Bounds on the spread of a 6a₁ hole in phosphine oxide

Phosphine oxide, H₃PO, has P–O in that order along the threefold axis z, and one H in the yz plane. It has P–H = 1.43 Å, P–O = 1.49 Å and ∠HPO = 118°. Ĥ is the Coulomb Hamiltonian of 12 electrons (14 more are frozen) in 9 orbitals: 6a₁² 2e⁴ 7a₁² 3e⁴ of Hartree–Fock (RHF) in cc-pVDZ, and the lowest 3 of the 4 virtual combinations closest to the STO-3G space. Its rounded integrals define a finite-basis problem, not the continuum one. Energies are in eV, with totals counted from E(RHF) = −417.321 Eh. The Fock levels are 6a₁ −23.43 (52% on P), 2e −16.33 (44% on P), 7a₁ −15.06 (74% on O), 3e −11.82 (76% on O), 8a₁ 10.37 (48% on H) and 4e 11.39 (56% on P). Percentages are uncertified weights of orbitals on sets of like atoms and, below, of vectors in excitations i → a of the RHF determinant (only the largest are listed).

ψ is the lowest of 1292 ¹A′ states (in Cs). An electron is suddenly removed from 6a₁. Bound the probability F(t) that the ion is left less than t above ψ, from k Lanczos steps on the normalized hole state. Their diagonal and off-diagonal elements a_k and b_k are fixed by its first 2k energy moments (ψ comes from an untimed, verified diagonalization). Bounds are rounded outwards. Widths are taken from the printed bounds; other table entries, intermediate steps and diagnostics use unrounded values.

The 6a₁ spin orbital has occupation 0.9952, and its hole spreads over 3048 ²A′ states with mean a₁ = 23.511, against Koopmans' 23.43. The variance, b₁² = 3.818², is 21% 7a₁ 3e → 4e, 19% 6a₁ 2e → 4e and 10% 2e 3e → 8a₁. By Cantelli, F(20) ≤ 3.818²/(3.818² + 3.511²) < 0.543 and F(32) ≥ 8.489²/(3.818² + 8.489²) ≈ 0.831.

With a₂ = 35.222 and b₂ = 9.701, the orthonormal polynomials at t = 26 are p₁ = 2.489/3.818 = 0.6519 and p₂ = (−9.222×0.6519 − 3.818)/9.701 = −1.0133. So a line at 26 can hold at most 1/(1 + 0.6519² + 1.0133²) ≈ 0.408. It does so when the Lanczos matrix is extended to 3×3 with the diagonal element 26 − 9.701×0.6519/(−1.0133) ≈ 32.2, which gives the rounded weights 0.5719 at 21, 0.4078 at 26 and 0.0203 at 44. By the Chebyshev–Markov–Stieltjes inequalities, its weight below t, without and with that line, encloses the true one: F(26) is in [0.571, 0.980]. No gap is needed.

The chain goes on with (a, b) = (47.2, 16.8), (62.2, 26.1), …, and 32 steps take 390 ms. The table bounds F(t), and its last row the most that any cell of a fine partition of the energy axis can hold:
t | k = 1 | k = 2 | k = 4 | k = 8 | k = 16 | k = 32
20 | [0, 0.543] | [0, 0.340] | [0, 0.174] | [0, 0.133] | [0, 0.016] | [0, 0.001]
22 | [0, 0.865] | [0, 0.850] | [0, 0.842] | [0.019, 0.807] | [0.310, 0.682] | [0.593, 0.594]
23 | [0, 0.983] | [0.021, 0.958] | [0.204, 0.901] | [0.272, 0.880] | [0.532, 0.742] | [0.593, 0.595]
24 | [0.015, 1] | [0.206, 0.971] | [0.458, 0.920] | [0.497, 0.907] | [0.586, 0.853] | [0.593, 0.663]
25 | [0.131, 1] | [0.419, 0.976] | [0.597, 0.937] | [0.625, 0.925] | [0.666, 0.908] | [0.850, 0.856]
26 | [0.298, 1] | [0.571, 0.980] | [0.675, 0.953] | [0.702, 0.940] | [0.786, 0.916] | [0.851, 0.871]
28 | [0.580, 1] | [0.736, 0.987] | [0.761, 0.979] | [0.793, 0.965] | [0.865, 0.932] | [0.892, 0.915]
32 | [0.831, 1] | [0.858, 0.998] | [0.874, 0.995] | [0.891, 0.992] | [0.909, 0.984] | [0.927, 0.973]
any one line | ≤ 1 | ≤ 0.95 | ≤ 0.86 | ≤ 0.80 | ≤ 0.65 | ≤ 0.60

Diagonalization (uncertified) finds the main lines 0.59 at 21.41 (57% 6a₁ hole), 0.26 at 24.08 (25% 6a₁ hole), 0.030 at 26.31 (22% 2e 7a₁ → 4e) and 0.038 at 31.33 (24% 2e 7a₁ → 4e). The widest interval left, at t = 24, is 0.08 eV from the line at 24.08. By k = 32, at least 40% of the 6a₁ hole is provably outside its strongest line.

For each hole, the same bounds on F at a window's two ends bound the weight in it:
hole | occupation | a₁ | b₁ | k | heaviest Ritz line | window | weight in it
6a₁ | 0.995 | 23.51 | 3.82 | 32 | 0.593 at 21.41 | 19 to 23 | [0.592, 0.594]
2e | 0.993 | 16.51 | 4.31 | 32 | 0.913 at 15.35 | 13 to 17 | [0.912, 0.914]
7a₁ | 0.997 | 15.41 | 6.14 | 32 | 0.922 at 13.70 | 12 to 16 | [0.921, 0.923]
3e | 0.993 | 12.20 | 5.91 | 32 | 0.929 at 10.67 | 9 to 13 | [0.928, 0.930]